Weighted cluster bounds for the Emery model on the CuO chain

Spin-½ holes move on an infinite one-dimensional lattice with sites A and B in each cell. A is copper, and the rest oxygen. Each cell's bonds, with the far end's cell offset in brackets, are A–B, B–A(1). Each site has two bonds.

  H = Σ_bonds [−t T_ij + V n_i n_j] + Σ_sites [U d_i + ε n_i],

with T_ij = Σ_σ (c†_iσ c_jσ + h.c.), n_i = n_i↑ + n_i↓ and d_i = n_i↑ n_i↓. Here t = 1 and V = 1; U = 8, ε = 0 on A; U = 4, ε = 3 on B. There are n = 1/2 holes per site, or 1 per cell, and e is the ground-state energy per site. How well do clusters of 2 to 8 sites bound e from below?

Bounds are rounded outwards (lower ones down, upper ones up), and levels are rounded down unless marked “about”. Unless stated otherwise, gaps and percentages come from the printed numbers.

Single bonds. Sharing each site's terms equally among its bonds writes H as a sum of two-site operators h.
  2 per cell (1 = A, 2 = B): h = −T_12 + n_1 n_2 + 4 d_1 + 2 d_2 + 1.5 n_2. Its covalent and two ionic singlets form [[2.5, −√2, −√2], [−√2, 4, 0], [−√2, 0, 5]]. With N = 0 to 4 holes the lowest levels are 0, −0.5, 1.2424, 7.25 − 0.25√17 ≥ 6.2192 and 13.
A bond holds N = 1 on average, and that level lies on the levels' lower convex hull, so e ≥ −0.5.

Upper bounds come from trial states. Uncorrelated sites, filled at random so as to minimize just the on-site terms, have energy 0. A Hartree–Fock state in a doubled cell (local spins up to 0.45, hardly any net spin) gives e ≤ −0.23094. Matrix-product states of bond dimension 16, 40 and 100 give e ≤ −0.23751, −0.23761 and −0.23762. A gap is the distance from a lower bound to −0.23762, relative to the energy 0.23762 gained over the uncorrelated sites.

Anderson's clusters. Averaging a ground state over the lattice's symmetries keeps its energy and gives equivalent terms equal means. So if a cluster operator h has the same total coefficient, for each type of term, as one cell of H − μ Σ n_i, then 2e − μ = ⟨h⟩, which is at least the lowest level λ of h over all sectors of particle number and Sᶻ. Each bound has its own best μ, and a cluster's means refer to a mixture of the lowest states of h with the right density. The table gives the lower bound on e when each total is shared equally, and when the shares are optimized. Sites are named by position, so B1 is site B of cell 1.
row | sites | bonds | largest sector | equal weights | optimized | gap | seconds
(a) | A0 B0 A1 | 2 | 9 | −0.27058 | −0.27058 | 14% | <0.1
(b) | A0 B0 A1 B1 | 3 | 36 | −0.32467 | −0.26947 | 13% | <0.1
(c) | A0 B0 A1 B1 A2 | 4 | 100 | −0.25139 | −0.24326 | 2.4% | 0.1
(d) | A0 B0 A1 B1 A2 B2 | 5 | 400 | −0.28499 | −0.24256 | 2.1% | 0.5
(e) | A0 B0 A1 B1 A2 B2 A3 | 6 | 1225 | −0.24864 | −0.24014 | 1.1% | 0.7
(f) | A0 B0 A1 B1 A2 B2 A3 B3 | 7 | 4900 | −0.27302 | −0.24011 | 1.0% | 25
With equal weights (b), (d) and (f) each lose to some smaller cluster. Optimized, (c) with 5 sites beats every equal-weight row.

Number the sites as listed, from 1. Row (b) has bonds 12 23 34. Its optimized weights, at μ = 0.55, round to
  h = −T_12 − 0.82 T_23 − 0.18 T_34 + 3.01 d_1 + 4.99 d_3 + 3.96 d_2 + 0.04 d_4 + 0.04 n_1 n_2 + 1.62 n_2 n_3 + 0.34 n_3 n_4 + 2.51 n_2 − 0.06 n_4 + 0.21 n_1 − 0.76 n_3.
With 0, 1, 2, … holes the lowest levels are about 0.00, −1.04, −1.089, −0.88, −0.51, 1.96, 6.16, 13.55, 23.80. The proved minimum gives e ≥ [−1.08895 + 0.55]/2 ≥ −0.26948. A separate certificate, not shown, has less rounded coefficients, and its own minimum over all particle numbers gives −0.26947.

Row (c) has bonds 12 23 34 45. Its optimized weights, at μ = 1.15, round to
  h = −0.71(T_12 + T_45)/2 − 1.29(T_23 + T_34)/2 + 1.29(d_1 + d_5)/2 + 6.71 d_3 + 4(d_2 + d_4)/2 + 0.61(n_1 n_2 + n_4 n_5)/2 + 1.39(n_2 n_3 + n_3 n_4)/2 + 1.85(n_2 + n_4)/2 + 0.07(n_1 + n_5)/2 − 1.22 n_3.
The levels are about 0.00, −1.57, −1.636, −1.637, −1.08, −0.43, 1.38, 3.96, 8.01, 12.90, 21.40. The proved minimum gives e ≥ [−1.63660 + 1.15]/2 = −0.24330. A separate certificate with less rounded coefficients gives −0.24326.

Row (d) has bonds 12 23 34 45 56. Its optimized weights, at μ = 1.35, round to
  h = −0.3 T_12 − 0.59 T_23 − 0.63 T_34 − 0.4 T_45 − 0.08 T_56 + 0.33 d_1 + 6.22 d_3 + 1.45 d_5 + 1.76 d_2 + 2.24 d_4 + 0.26 n_1 n_2 + 0.62 n_2 n_3 + 0.72 n_3 n_4 + 0.44 n_4 n_5 − 0.04 n_5 n_6 + 0.78 n_2 + 0.81 n_4 + 0.06 n_6 + 0.04 n_1 − 1.2 n_3 − 0.19 n_5.
The levels are about 0.00, −1.53, −1.823, −1.835, −1.831, −1.78, −1.46, −0.47, 1.23, 3.87, 7.62, 12.65, 20.60. The proved minimum gives e ≥ [−1.83515 + 1.35]/2 ≥ −0.24258. A separate certificate with less rounded coefficients gives −0.24256.

Row (e) has bonds 12 23 34 45 56 67. In its certificate, at μ = 1.487, h is the sum over rows of the coefficient times the average of the operators.
operators | equal share | mean at equal shares (uncertified) | optimized coefficient, rounded
T_ij, total −2:
  T_12, T_67 | 1/3 | 0.53 | −0.318
  T_23, T_56 | 1/3 | 0.49 | −0.671
  T_34, T_45 | 1/3 | 0.44 | −1.011
d_i on A, total 8:
  d_1, d_7 | 1/2 | 0.002 | 0.195
  d_3, d_5 | 1/2 | 0.004 | 7.805
d_i on B, total 4:
  d_2, d_6 | 2/3 | 0.003 | 2.035
  d_4 | 1/3 | 0.002 | 1.965
n_i n_j, total 2:
  n_1 n_2, n_6 n_7 | 1/3 | 0.05 | 0.257
  n_2 n_3, n_5 n_6 | 1/3 | 0.05 | 0.784
  n_3 n_4, n_4 n_5 | 1/3 | 0.04 | 0.959
n_i on B, total 1.513:
  n_2, n_6 | 2/3 | 0.12 | 0.708
  n_4 | 1/3 | 0.10 | 0.805
n_i on A, total −1.487:
  n_1, n_7 | 1/2 | 0.91 | 0.056
  n_3, n_5 | 1/2 | 0.86 | −1.543
The levels are about 0.00, −1.12, −1.965, −1.967, −1.967, −1.86, −1.76, −0.92, 0.003, 1.61, 3.66, 5.92, 9.62, 14.53, 20.05. The proved minimum gives e ≥ [−1.96729 + 1.487]/2 ≥ −0.24015. A separate certificate with less rounded coefficients gives −0.24014. Equal weights let ⟨T_12⟩ exceed ⟨T_34⟩ by 0.09, and the optimum brings both to about 0.46.

Reweighting (e) gains 0.00850, or 77% of its gap at equal weights. By the unrounded bounds of separate runs, reweighting only n_i gives 25% of that gain, only T_ij gives 16%, only d_i gives 8% and only n_i n_j gives 6%. Reweighting all but n_i gives 63%, all but T_ij gives 65%, all but d_i gives 59% and all but n_i n_j gives 98%.

Result: −0.24011 ≤ e ≤ −0.23762, a gap of 1.0%. The lower bound comes from row (f), by a separate certificate that is not shown. The best mean-field energy found, −0.23094, is too high by 0.00668 to 0.00917.